Grand potential of free fermions on the edge-decorated diamond lattice at T = 1/4

The infinite edge-decorated diamond lattice has sites A to F in each cell (r₁,r₂,r₃). The bonds are A–B, A–F(0,0,−1), B–C, B–D, B–E(−1,0,0), C–F(0,−1,0), D–F, E–F and their translates, where a bare letter means cell 0. Spinless fermions hop with the one-particle matrix h, whose elements are −1 on every bond, at zero chemical potential. With Boltzmann's constant 1, bound W = −T ln 2 − Ω, where Ω is the grand potential per site.

Bounds are rounded outwards (lower ones down, upper ones up), and the gaps between them come from the printed numbers.

Over h's eigenvalues ε, Ω = ⟨ε⟩/2 − T⟨ln 2cosh(ε/2T)⟩. So W is the mean of g(x) = (1/4) ln cosh(2√x) over the spectrum of x = h². As a sum of T ln(1 + x/ν²) over Matsubara frequencies ν, g has derivatives of alternating sign. The absolute entries of h map the site weights (2, 3, 2, 2, 2, 3) to (6, 8, 6, 6, 6, 8), at most 3 times as much, so x ≤ 9.

Summing the squares in a row of hᵏ gives the diagonal of h²ᵏ.
At A, C, D and E, h²: 2×1² = 2; h⁴: 2² + 6×1² = 10; h⁶: 2×5² + 6×1² = 56; h⁸: 10² + 6×6² + 18×1² = 334.
At B and F, h²: 4×1² = 4; h⁴: 4² + 4×1² = 20; h⁶: 4×5² + 12×1² = 112; h⁸: 20² + 4×8² + 12×1² = 668.

For k = 0, 1, …, the moments mₖ = ⟨xᵏ⟩ begin 1, 8/3, 40/3, 224/3, 1336/3, 8288/3, 52864/3, 344576/3. The means of (9 − x)xᵏ begin 19/3, 32/3, 136/3, 680/3, 3736/3, 21728/3.

A Gauss, Radau or Lobatto rule replaces the spectrum by a few weighted nodes with the same moments up to order K, fixing none, one or both ends of x's range as nodes. The others are the roots of a polynomial that is orthogonal under the weight which vanishes at those ends. The rule integrates a Hermite interpolant of g, whose remainder has one sign, so rules with a node at 0 give lower bounds and the others upper bounds.
K = 1: Lobatto gives (19/27) g(0) + (8/27) g(9), so W ≥ 0.393.
   Gauss gives g(8/3), so W ≤ 0.644.
K = 2: Radau gives (7/15) g(0) + (8/15) g(5), so W ≥ 0.503.
   Radau gives (361/417) g(32/19) + (56/417) g(9) ≈ 0.4129 + 0.1782, so W ≤ 0.592.
K = 3: Lobatto gives (65/153) g(0) + (512/969) g(17/4) + (8/171) g(9) ≈ 0 + 0.453 + 0.062, so W ≥ 0.515.
   Gauss, from the roots of 7x² − 44x + 24, gives 0.59376 g((22 − 2√79)/7) + 0.40624 g((22 + 2√79)/7) ≈ 0.13421 + 0.41380, so W ≤ 0.549.
K = 4: Radau, from the roots of x² − 9x + 17, gives (19/51) g(0) + 0.35723 g((9 − √13)/2) + 0.27022 g((9 + √13)/2) ≈ 0 + 0.23157 + 0.29238, so W ≥ 0.523.
   Radau, from the roots of 65x² − 357x + 136, gives 0.5365 g(0.4118) + 0.44038 g(5.080) + (38/1641) g(9) ≈ 0.089 + 0.420 + 0.031, so W ≤ 0.540.
K = 5: Lobatto, from the roots of 17x² − 141x + 238, gives (43/119) g(0) + 0.320864 g(2.3587) + 0.310084 g(5.9354) + (4/519) g(9) ≈ 0 + 0.19096 + 0.32399 + 0.01023, so W ≥ 0.5251.
   Gauss, from the roots of 19x³ − 192x² + 455x − 72, gives 0.4417 g(0.1703) + 0.3376 g(3.412) + 0.2207 g(6.523) ≈ 0.0340 + 0.2534 + 0.2436, so W ≤ 0.5310.
K = 6: Radau, from the roots of 3x³ − 41x² + 168x − 193, gives (203/579) g(0) + 0.2559 g(1.928) + 0.26216 g(4.8295) + 0.1313 g(6.909) ≈ 0 + 0.1336 + 0.2426 + 0.1498, so W ≥ 0.5260.
   Radau, from the roots of 774x³ − 7127x² + 14721x − 1480, gives 0.411505 g(0.105904) + 0.315145 g(2.92113) + 0.26876 g(6.1810) + 0.004589 g(9) ≈ 0.02041 + 0.21479 + 0.28752 + 0.00609, so W ≤ 0.5289.

Gaps are relative to the last row's midpoint, W ≈ 0.527, and some odd K are skipped.
K | W ≥ | W ≤ | gap/W
6 | 0.5260 | 0.5289 | 0.55%
7 | 0.52621 | 0.52722 | 0.19%
8 | 0.52640 | 0.52693 | 0.10%
10 | 0.52648 | 0.52660 | 0.023%
12 | 0.526503 | 0.526531 | 0.0053%
14 | 0.5265083 | 0.5265151 | 0.0013%
These rules and 14 exact moments took 0.7 s. The high-temperature series begins 4/3 − 40/9 + 3584/135 − 181696/945 ≈ −168.8, with growing terms. At K = 8, knowing only x ≤ 18 gives W ≤ 0.52708, and having no ceiling W ≤ 0.52722, which multiply the gap by 1.3 and 1.5.

The derivatives of ½√x tanh(√x/2T) and of √x alternate too. At K = 14, the first gives the energy −0.638557 ≤ ⟨H − μN⟩ ≤ −0.638503 per site, hence for the entropy s = (⟨H − μN⟩ − Ω)/T, 0.24495 ≤ s ≤ 0.24520. The second gives −0.6495 ≤ Ω ≤ −0.6410 at T = 0.